A sum of squares for two coupled anharmonic coordinates

(a) A particle in two dimensions has H = −∇² + V with V = x⁴/2 + x²y²/2 + y⁴/4 − y²/4 (ħ²/2m = 1). E₀ is its lowest energy. Enclose E₀ between a sum of squares and a Gaussian.
(b) As in (a), with V = x⁴/2 + x²y²/2 + y⁴/4 − y²/2.
(c) As in (a), with V = x⁴/2 + x²y²/2 + y⁴/4 − y².

Bounds are rounded outwards (lower ones down, upper ones up). Gaps and percentages come from the rounded numbers as printed.

(a) For any real vector field W, H = ΣAᵢ†Aᵢ + U with Aᵢ = ∂ᵢ + Wᵢ and U = V + div W − |W|². So E₀ ≥ min U.

W = (2x/3, 2y/3) has div W = 4/3 and |W|² = 4x²/9 + 4y²/9, so
  U = x⁴/2 + x²y²/2 + y⁴/4 − 4x²/9 − 25y²/36 + 4/3
    = (1/2)(x² + y²/2 − 4/9)² + (1/8)(y² − 17/9)² + 511/648
and E₀ ≥ 511/648 > 0.788.

W = (x, 2y/3) has div W = 5/3 and |W|² = x² + 4y²/9, so
  U = x⁴/2 + x²y²/2 + y⁴/4 − x² − 25y²/36 + 5/3
    = (1/2)(x² + y²/2 − 1)² + (1/8)(y² − 7/9)² + 707/648
and E₀ ≥ 707/648 > 1.091.

Upper bound. Let ψ² be Gaussian with variances (α, β) and mean 0, so that its kinetic energy is 1/(4α) + 1/(4β). Here ⟨V⟩ = 3α²/2 + αβ/2 + 3β²/4 − β/4. With α = 2/5 and β = 3/5, E₀ ≤ (5/8 + 5/12) + (6/25 + 3/25 + 27/100 − 3/20) = 913/600 < 1.522.

So 1.091 ≤ E₀ ≤ 1.522, a gap of 28% of the zero-point energy (1.55). Numerically (uncertified) E₀ ≈ 1.4871. On the same scale the lower bounds 0.788 and 1.091 miss it by 45% and 26%, and the upper by 2.3%.

(b) W = (x/2, y/2) has div W = 1 and |W|² = x²/4 + y²/4, so
  U = x⁴/2 + x²y²/2 + y⁴/4 − x²/4 − 3y²/4 + 1
    = (1/2)(x² + y²/2 − 3/4)² + (1/8)(y² − 3/2)² + x²/2 + 7/16
and E₀ ≥ 7/16 > 0.437.

W = (x, y/2) has div W = 3/2 and |W|² = x² + y²/4, so
  U = x⁴/2 + x²y²/2 + y⁴/4 − x² − 3y²/4 + 3/2
    = (1/2)(x² + y²/2 − 1)² + (1/8)(y² − 1)² + 7/8
and E₀ ≥ 7/8 = 0.875.

Upper bound. Here ⟨V⟩ = 3α²/2 + αβ/2 + 3β²/4 − β/2. With α = 1/3 and β = 2/3, E₀ ≤ (3/4 + 3/8) + (1/6 + 1/9 + 1/3 − 1/3) = 101/72 < 1.403.

So 0.875 ≤ E₀ ≤ 1.403, a gap of 33% of the zero-point energy (1.58). Numerically (uncertified) E₀ ≈ 1.3294. On the same scale the lower bounds 0.437 and 0.875 miss it by 56% and 29%, and the upper by 4.7%.

(c) W = (x/2, y/2) has div W = 1 and |W|² = x²/4 + y²/4, so
  U = x⁴/2 + x²y²/2 + y⁴/4 − x²/4 − 5y²/4 + 1
    = (1/2)(x² + y²/2 − 5/4)² + (1/8)(y² − 5/2)² + x² − 9/16
and E₀ ≥ −9/16 > −0.57.

W = (5x/4, 3y/8) has div W = 13/8 and |W|² = 25x²/16 + 9y²/64, so
  U = x⁴/2 + x²y²/2 + y⁴/4 − 25x²/16 − 73y²/64 + 13/8
    = (1/2)(x² + y²/2 − 25/16)² + (1/8)(y² − 23/16)² + 299/2048
and E₀ ≥ 299/2048 > 0.14.

Upper bound. Here ⟨V⟩ = 3α²/2 + αβ/2 + 3β²/4 − β. With α = 1/3 and β = 2/3, E₀ ≤ (3/4 + 3/8) + (1/6 + 1/9 + 1/3 − 2/3) = 77/72 < 1.07.

So 0.14 ≤ E₀ ≤ 1.07, a gap of 48% of the zero-point energy (1.93). Numerically (uncertified) E₀ ≈ 0.926. On the same scale the lower bounds −0.57 and 0.14 miss it by 78% and 41%, and the upper by 7.5%.